A sum of squares for a Heisenberg magnet on a graph of seven sites and 14 bonds

Site i has spin sᵢ and spin vector Sᵢ (ħ = 1). Enclose the lowest eigenvalue E₀ of
  (a) H = 2S₁·S₂ + 2S₁·S₃ + 2S₁·S₄ + 2S₁·S₅ + 2S₂·S₃ + 2S₂·S₄ + 2S₂·S₅ + S₃·S₅ + S₃·S₆ + S₄·S₅ + S₄·S₇ + S₅·S₆ + S₅·S₇ + 3S₆·S₇, with all spins 1/2
  (b) H = 2S₁·S₂ + 2S₁·S₃ + 2S₁·S₄ + S₁·S₅ + 2S₂·S₃ + 2S₂·S₄ + S₂·S₅ − S₃·S₅ − S₃·S₆ − S₄·S₅ − S₄·S₇ + S₅·S₆ + S₅·S₇ + S₆·S₇, with all spins 1/2

Bounds are rounded outwards (lower ones down, upper ones up). Percentages come from the rounded numbers as printed.

(a) The aim is to write the energy as a constant plus squares A†A, whose means cannot be negative. Write [i j] for 4Sᵢ·Sⱼ. For spins ½, [i j]² = 3 − 2[i j] and [i j][j k] + [j k][i j] = 2[i k]. H is unchanged by the site permutations (1 2) and (3 4)(6 7). Average the ground state over the group that these generate, and write ≃ between operators that then have equal means. Let K = 4H ≃ 2[1 2] + 8[1 3] + 4[1 5] + 2[3 5] + 2[3 6] + 2[5 6] + 3[6 7], and take
  A₁ = 1 − [4 6]
    A₁² = 4 − 4[4 6] ≃ 4 − 4[3 7]
  A₂ = 3 + 2[1 2] + [1 3] + [1 4] + [1 5] + [1 6] + [1 7]
    A₂² = 36 + 4[1 2] + 4[1 3] + 4[1 4] + 4[1 5] + 4[1 6] + 4[1 7] + 4[2 3] + 4[2 4] + 4[2 5] + 4[2 6] + 4[2 7] + 2[3 4] + 2[3 5] + 2[3 6] + 2[3 7] + 2[4 5] + 2[4 6] + 2[4 7] + 2[5 6] + 2[5 7] + 2[6 7] ≃ 36 + 4[1 2] + 16[1 3] + 8[1 5] + 16[1 6] + 2[3 4] + 4[3 5] + 4[3 6] + 4[3 7] + 4[5 6] + 2[6 7]
  A₃ = 3 − 2[1 6] − 2[1 7] + [6 7]
    A₃² = 36 − 24[1 6] − 24[1 7] + 12[6 7] ≃ 36 − 48[1 6] + 12[6 7]
Let W = 3A₁² + 3A₂² + A₃², and compare it with the energy term by term:
operator | coefficient in W | in 6K
[1 2] | 3·4 = 12 | 12
[1 3] | 3·16 = 48 | 48
[1 5] | 3·8 = 24 | 24
[3 5] | 3·4 = 12 | 12
[3 6] | 3·4 = 12 | 12
[5 6] | 3·4 = 12 | 12
[6 7] | 3·2 + 12 = 18 | 18
[3 7] | 3·(−4) + 3·4 = 0 | 0
[1 6] | 3·16 − 48 = 0 | 0
[3 4] | 3·2 = 6 | 0
1 | 3·4 + 3·36 + 36 = 156 | 0
So 6K ≃ W − 156 − 6[3 4]. As ⟨W⟩ ≥ 0 and each bracket is −3 or 1, 4E₀ ≥ (−156 − 6)/6 = −27.

For an upper bound, take the state with
  S₁ + S₂ (spin 1) and S₃ + S₄ + S₅ (spin 3/2) coupled to spin 1/2 up, with scalar product −5/2 and ⟨S₁ᶻ⟩ = ⟨S₂ᶻ⟩ = −1/6, ⟨S₃ᶻ⟩ = ⟨S₄ᶻ⟩ = ⟨S₅ᶻ⟩ = 5/18
  the singlet S₆·S₇ = −3/4
In a group of sites at its largest spin p, Sᵢ acts as sᵢ/p times the group's spin, and an inner bond gives sᵢsⱼ. The moments follow from a rule: if spins p and q are coupled to total spin S with Sᶻ = S, the first has the mean z component [S(S+1) + p(p+1) − q(q+1)]/(2S + 2). A bond between separate factors of the state gives ⟨Sᵢᶻ⟩⟨Sⱼᶻ⟩. This gives ⟨H⟩ = 2·(1/4) + 2·(−5/12) + 2·(−5/12) + 2·(−5/12) + 2·(−5/12) + 2·(−5/12) + 2·(−5/12) + 1/4 + 1/4 + 3·(−3/4) = −25/4 = −6.25.

Hence −6.75 ≤ E₀ ≤ −6.25, a gap of 8.0% of the trial energy's depth below the spectrum's mean (at 0). Numerically (uncertified) E₀ ≈ −6.2900, so the lower bound has 92% of the slack.

(b) Average as before. Let K = 4H ≃ 2[1 2] + 8[1 3] + 2[1 5] − 2[3 5] − 2[3 6] + 2[5 6] + [6 7], and take
  A₁ = [1 5] + [2 5] + 2[3 5] + [4 5]
    A₁² = 21 − 2[1 5] + 2[1 2] + 4[1 3] + 2[1 4] − 2[2 5] + 4[2 3] + 2[2 4] − 8[3 5] + 4[3 4] − 2[4 5] ≃ 21 − 4[1 5] + 2[1 2] + 12[1 3] − 10[3 5] + 4[3 4]
  A₂ = 11 + 2[1 2] + 3[1 3] + 3[1 4] + 2[1 5]
    A₂² = 199 + 36[1 2] + 48[1 3] + 48[1 4] + 36[1 5] + 12[2 3] + 12[2 4] + 8[2 5] + 18[3 4] + 12[3 5] + 12[4 5] ≃ 199 + 36[1 2] + 120[1 3] + 44[1 5] + 18[3 4] + 24[3 5]
  A₃ = 6 − 2[3 5] − [3 6] + 2[5 6] + [5 7] + [6 7]
    A₃² = 69 − 36[3 5] − 22[3 6] + 22[5 6] + 14[5 7] + 14[6 7] − 6[3 7] − 4[3 5][6 7] − 2[3 6][5 7] ≃ 69 − 36[3 5] − 22[3 6] + 36[5 6] + 14[6 7] − 6[3 7] − 4[3 5][6 7] − 2[3 6][5 7]
  A₄ = [3 4] + [4 7]
    A₄² = 6 − 2[3 4] + 2[3 7] − 2[4 7] ≃ 6 − 2[3 4] + 2[3 7] − 2[3 6]
Let W = 2A₁² + A₂² + A₃² + 3A₄²:
operator | in W | in 18K
[1 2] | 2·2 + 36 = 40 | 36
[1 3] | 2·12 + 120 = 144 | 144
[1 5] | 2·(−4) + 44 = 36 | 36
[3 5] | 2·(−10) + 24 − 36 = −32 | −36
[3 6] | −22 + 3·(−2) = −28 | −36
[5 6] | 36 | 36
[6 7] | 14 | 18
[3 4] | 2·4 + 18 + 3·(−2) = 20 | 0
[3 7] | −6 + 3·2 = 0 | 0
[3 5][6 7] | −4 | 0
[3 6][5 7] | −2 | 0
1 | 2·21 + 199 + 69 + 3·6 = 328 | 0
So 18K ≃ W − 328 − 4[1 2] − 4[3 5] − 8[3 6] + 4[6 7] − 20[3 4] + 4[3 5][6 7] + 2[3 6][5 7]. Thus 4E₀ ≥ (−328 − 4 − 4 − 8 − 12 − 20 − 12 − 6)/18 = −197/9 ≥ −21.8889.

For an upper bound, take 4a + 3b + 3c, where a = (1,3)(2,4)(6,7), b = (1,4)(2,5)(6,7), c = (1,5)(2,3)(6,7) are products of singlets (↑↓ − ↓↑)/√2, with the free spin up. Between two of them, Sᵢ·Sⱼ is −3/4 or 3/4 times the overlap if their bonds link i to j in an odd or even number of steps, and otherwise 0. So
  ⟨a|H|a⟩ = (3/4)(−2 − 2 − 1) = −15/4
  ⟨a|b⟩ = 1/4, ⟨a|H|b⟩ = (3/16)(2 − 2 − 2 − 1 − 2 − 2 − 1 − 1 − 1 − 1) = −33/16
  ⟨a|c⟩ = 1/4, ⟨a|H|c⟩ = (3/16)(2 − 2 − 2 − 1 − 2 − 2 − 1 − 1 − 1 − 1) = −33/16
  ⟨b|H|b⟩ = (3/4)(−2 − 1 − 1) = −3
  ⟨b|c⟩ = 1/4, ⟨b|H|c⟩ = (3/16)(2 − 2 − 2 − 1 − 2 − 2 − 1 − 1 − 1 − 1) = −33/16
  ⟨c|H|c⟩ = (3/4)(−1 − 2 − 1) = −3
and ⟨H⟩ = [16·(−15/4) + 24·(−33/16) + 24·(−33/16) + 9·(−3) + 18·(−33/16) + 9·(−3)]/[16 + 24·(1/4) + 24·(1/4) + 9 + 18·(1/4) + 9] = −2001/404 ≤ −4.9529.

Hence −5.4723 ≤ E₀ ≤ −4.9529, a gap of 10% of the trial energy's depth below the spectrum's mean (at 0). Numerically E₀ ≈ −5.0272, so the lower bound has 86% of the slack.